A stack of five layers of electrons

Fermions with the Coulomb interaction fill parallel planes, each with density 1/(πr_s²) and a neutralizing background in that plane, with no tunnelling. In Hartree units, we bound the ground-state energy per particle, ε, for d = 1.5, 5 and 10.

Layer | Height z | Charge | r_s | Flavours | Principal masses
1 | 0 | −1 | 3 | 2 | 2
2 | d | −1 | 4 | 4 | 1
3 | 2d | −1 | 3 | 1 | 5, 25
4 | 3d | −1 | 4 | 1 | 1
5 | 4d | −1 | 8 | 2 | 5

Bounds on ε are rounded outwards (lower ones down, upper ones up). Gaps and the trial's gain come from the printed numbers.

A layer with ν flavours has kinetic energy at least t = 1/(ν m r_s²), and its Fermi sea has the exchange energy −8/(3π√ν r_s), with m the masses' geometric mean and exchange reduced by the ellipse. From above, each layer is independently a sea, a polarized sea or a crystal (a polarized determinant of Gaussians on a triangular lattice). Let x be its share of the particles.

Layer | Share x | t | Exchange | Best state | Kinetic | Potential
1 | 64/209 | 0.0278 | −0.200 | crystal | 0.0704 | −0.3061
2 | 36/209 | 0.0156 | −0.106 | crystal | 0.0787 | −0.2292
3 | 64/209 | 0.00994 | −0.272 | crystal | 0.0316 | −0.3377
4 | 36/209 | 0.0625 | −0.212 | crystal | 0.0787 | −0.2292
5 | 9/209 | 0.00156 | −0.0750 | crystal | 0.0102 | −0.1301
So Σxt = 0.0251 and ε ≤ −0.222.

From below (Onsager, Lieb–Narnhofer), smear each charge of layer i, and its background, over a ball of radius Rᵢ, and let zᵢⱼ be the layers' distances. By Newton's theorem that can only lower repulsion. The smeared energy is positive, once the self-energies 3x/(5R) are added. A sheet's potential is −2πn|z|, so unsmearing the backgrounds costs xᵢ⟨|zᵢⱼ + h − h′| − zᵢⱼ⟩/r_s,j² for each ordered pair of layers, h and h′ being heights in their balls. Within a layer that's 18xR/(35r_s²). For hollow shells 3/5 and 18/35 become 1/2 and 2/3.

d = 1.5 | 1 | 2 | 3 | 4 | 5
R | 2.6 | 2.4 | 2.4 | 2.7 | 3.4
R/r_s | 0.87 | 0.60 | 0.80 | 0.68 | 0.43
self-energy | 0.0707 | 0.0431 | 0.0766 | 0.0383 | 0.0076
own background | 0.0455 | 0.0133 | 0.0420 | 0.0149 | 0.0012
The overlap 3–4 (2.4 + 2.7 > 1.5) costs 0.0119, 1–2 (2.6 + 2.4 > 1.5) costs 0.0112, 2–3 (2.4 + 2.4 > 1.5) costs 0.0099, 4–5 (2.7 + 3.4 > 1.5) costs 0.0027 and 1–3 (2.6 + 2.4 > 3) costs 0.0016. The remaining overlaps 1–4, 2–4, 2–5 and 3–5 together cost 0.0012. So ε ≥ 0.0251 − 0.2363 − 0.1169 − 0.0385, which certifies −0.367.

d = 5 | 1 | 2 | 3 | 4 | 5
R | 3.2 | 3.9 | 3.1 | 4 | 5.8
R/r_s | 1.1 | 0.98 | 1.0 | 1.0 | 0.73
self-energy | 0.0574 | 0.0265 | 0.0593 | 0.0258 | 0.0045
own background | 0.0560 | 0.0216 | 0.0542 | 0.0221 | 0.0020
The overlap 4–5 (4 + 5.8 > 5) costs 0.0007, 3–4 (3.1 + 4 > 5) costs 0.0003, 1–2 (3.2 + 3.9 > 5) costs 0.0003 and 2–3 (3.9 + 3.1 > 5) costs 0.0003. So ε ≥ 0.0251 − 0.1735 − 0.1559 − 0.0016, which certifies −0.306.

d = 10 | 1 | 2 | 3 | 4 | 5
R | 3.2 | 4.3 | 3.2 | 4.3 | 8.3
R/r_s | 1.1 | 1.1 | 1.1 | 1.1 | 1.0
self-energy | 0.0574 | 0.0240 | 0.0574 | 0.0240 | 0.0031
own background | 0.0560 | 0.0238 | 0.0560 | 0.0238 | 0.0029
The overlap 4–5 costs less than 0.0001. So ε ≥ 0.0251 − 0.1659 − 0.1625 − 0.0001, which certifies −0.304.

ε ≥ | d = 1.5 | d = 5 | d = 10
equal shells | −0.387 (R = 2) | −0.323 (R = 2.8) | −0.322 (R = 2.9)
unequal shells | −0.385 | −0.319 | −0.317
unequal balls | −0.367 | −0.306 | −0.304
best gap/0.247, the trial's gain over Σxt | 59% | 34% | 33%